One electron in Si₃H₃⁴⁴⁺, with neighbouring nuclei 0.5 bohr apart

Nuclei of charges 14, 14, 14, 1, 1 and 1 are fixed on one triangle and then the other of a right prism with all edges 0.5 bohr. In atomic units and in the continuum, an electron has h = −∇²/2 − Σ Zₖ/rₖ. Bound its lowest level E.

Final and intermediate bounds are rounded outwards (lower ones down, upper ones up), with their coefficients rounded in the safe direction and distances between nuclei down. Gaps come from the printed bounds.

1. The united atom. With kinetic shares 14/45, 14/45, 14/45, 1/45, 1/45, 1/45, h is an average of atoms of charge 45, so E ≥ −45²/2 = −1012.5.

2. A ball around each nucleus. For any vector field F, −∇² ≥ div F − F². Take F outward, of size Z(1 − x²) with x = r/a, in disjoint balls of radius a, and zero outside. In a ball that leaves the potential −W, with W ≤ Z²(1 − x²)²/2 + 2Zx/a + Σ Zₖ/(dₖ − ax), summed over the other nuclei at distances dₖ. That sum is convex, so it lies below its chord. The resulting quartic is convex for x ≥ 0.6, and below that x² − x⁴/2 ≥ 0.82x². Outside the balls the attraction is harmonic, so it peaks on a surface, where it's below W. Hence E ≥ −max W.
Nuclei 1, 2 and 3, a = 0.25: the chord runs from 29/0.5 + 2/0.7071 ≤ 60.83 to 29/0.25 + 2/0.4571 ≤ 120.4, so
W ≤ 158.83 + 171.6x − 196x² + 98x⁴ ≤ max(158.83 + 171.6²/(4·160.72), 232.43) ≤ 232.5.
Nuclei 4, 5 and 6, a = 0.25: the chord runs from 16/0.5 + 28/0.7071 ≤ 71.60 to 16/0.25 + 28/0.4571 ≤ 125.3, so
W ≤ 72.1 + 61.7x − x² + x⁴/2 ≤ max(72.1 + 0.6·61.7 − 0.36·0.82, 133.3) = 133.3.
So E ≥ −232.5.

3. A trial state. Put e^(−s) at nucleus 1, with s = 14r. Its kinetic energy is (1/2)·14², and its potential is 14·v(s), with v = 1/s − (1/s + 1)e^(−2s).
Charge 14 at the centre: v = 1.
Charge 29 at distance 0.5: s = 7 and v ≥ 0.14285.
Charge 2 at distance 0.5√2: s ≤ 9.8995 and v ≥ 0.10101.
So E ≤ (1/2)·14² − 14·(14 + 29·0.14285 + 2·0.10101) ≤ −158.8.

Result: −232.5 ≤ E ≤ −158.8. Relative to the trial state's total binding, 158.8, the gaps are 538% (united atom) and 46.4% (balls). A Gaussian basis gives −161.5 (uncertified), 71 above the lower bound and 2.7 below the upper. The nuclei repel by 633/0.5 + 84/(0.5√2) ≥ 1384.7, so the total is at least 1152.2, above the −98 of separated nuclei.

Second case. Nuclei of charges 14, 14, 14, 1, 1 and 1 are fixed on one triangle and then the other of a right prism with all edges 2 bohr.

1. The united atom. As in the last case.

2. A ball around each nucleus.
Nuclei 1, 2 and 3, a = 1: the chord runs from 29/2 + 2/2.828 ≤ 15.21 to 29 + 2/1.828 ≤ 30.10, so
W ≤ 113.21 + 42.89x − 196x² + 98x⁴ ≤ max(113.21 + 42.89²/(4·160.72), 58.1) ≤ 116.1.
Nuclei 4, 5 and 6, a = 1: the chord runs from 16/2 + 28/2.828 ≤ 17.91 to 16 + 28/1.828 ≤ 31.32, so
W ≤ 18.41 + 15.41x − x² + x⁴/2 ≤ max(18.41 + 0.6·15.41 − 0.36·0.82, 33.32) ≤ 33.4.
So E ≥ −116.1.

3. A trial state. Put e^(−s) at nucleus 1, with s = 14r. Its kinetic energy is (1/2)·14², and its potential is 14·v(s), with v = 1/s − (1/s + 1)e^(−2s).
Charge 14 at the centre: v = 1.
Charge 29 at distance 2: s = 28 and v ≥ 0.035714.
Charge 2 at distance 2√2: s ≤ 39.598 and v ≥ 0.025253.
So E ≤ (1/2)·14² − 14·(14 + 29·0.035714 + 2·0.025253) ≤ −113.2.

Result: −116.1 ≤ E ≤ −113.2. Relative to the trial state's total binding, 113.2, the gaps are 794% (united atom) and 2.6% (balls). The nuclei repel by 633/2 + 84/(2√2) ≥ 346.1, so the total is at least 230, above the −98 of separated nuclei.

Third case. Nuclei of charges 14, 14, 14, 1, 1 and 1 are fixed on one triangle and then the other of a right prism with all edges 3 bohr.

1. The united atom. As in the last case.

2. A ball around each nucleus.
Nuclei 1, 2 and 3, a = 1.5: the chord runs from 29/3 + 2/4.242 ≤ 10.14 to 29/1.5 + 2/2.742 ≤ 20.07, so
W ≤ 108.14 + 28.60x − 196x² + 98x⁴ ≤ max(108.14 + 28.60²/(4·160.72), 38.74) ≤ 109.5.
Nuclei 4, 5 and 6, a = 1.5: the chord runs from 16/3 + 28/4.242 ≤ 11.94 to 16/1.5 + 28/2.742 ≤ 20.88, so
W ≤ 12.44 + 10.28x − x² + x⁴/2 ≤ max(12.44 + 0.6·10.28 − 0.36·0.82, 22.22) ≤ 22.3.
So E ≥ −109.5.

3. A trial state. Put e^(−s) at nucleus 1, with s = 14r. Its kinetic energy is (1/2)·14², and its potential is 14·v(s), with v = 1/s − (1/s + 1)e^(−2s).
Charge 14 at the centre: v = 1.
Charge 29 at distance 3: s = 42 and v ≥ 0.023809.
Charge 2 at distance 3√2: s ≤ 59.397 and v ≥ 0.016835.
So E ≤ (1/2)·14² − 14·(14 + 29·0.023809 + 2·0.016835) ≤ −108.1.

Result: −109.5 ≤ E ≤ −108.1. Relative to the trial state's total binding, 108.1, the gaps are 837% (united atom) and 1.3% (balls). The nuclei repel by 633/3 + 84/(3√2) ≥ 230.7, so the total is at least 121.2, above the −98 of separated nuclei.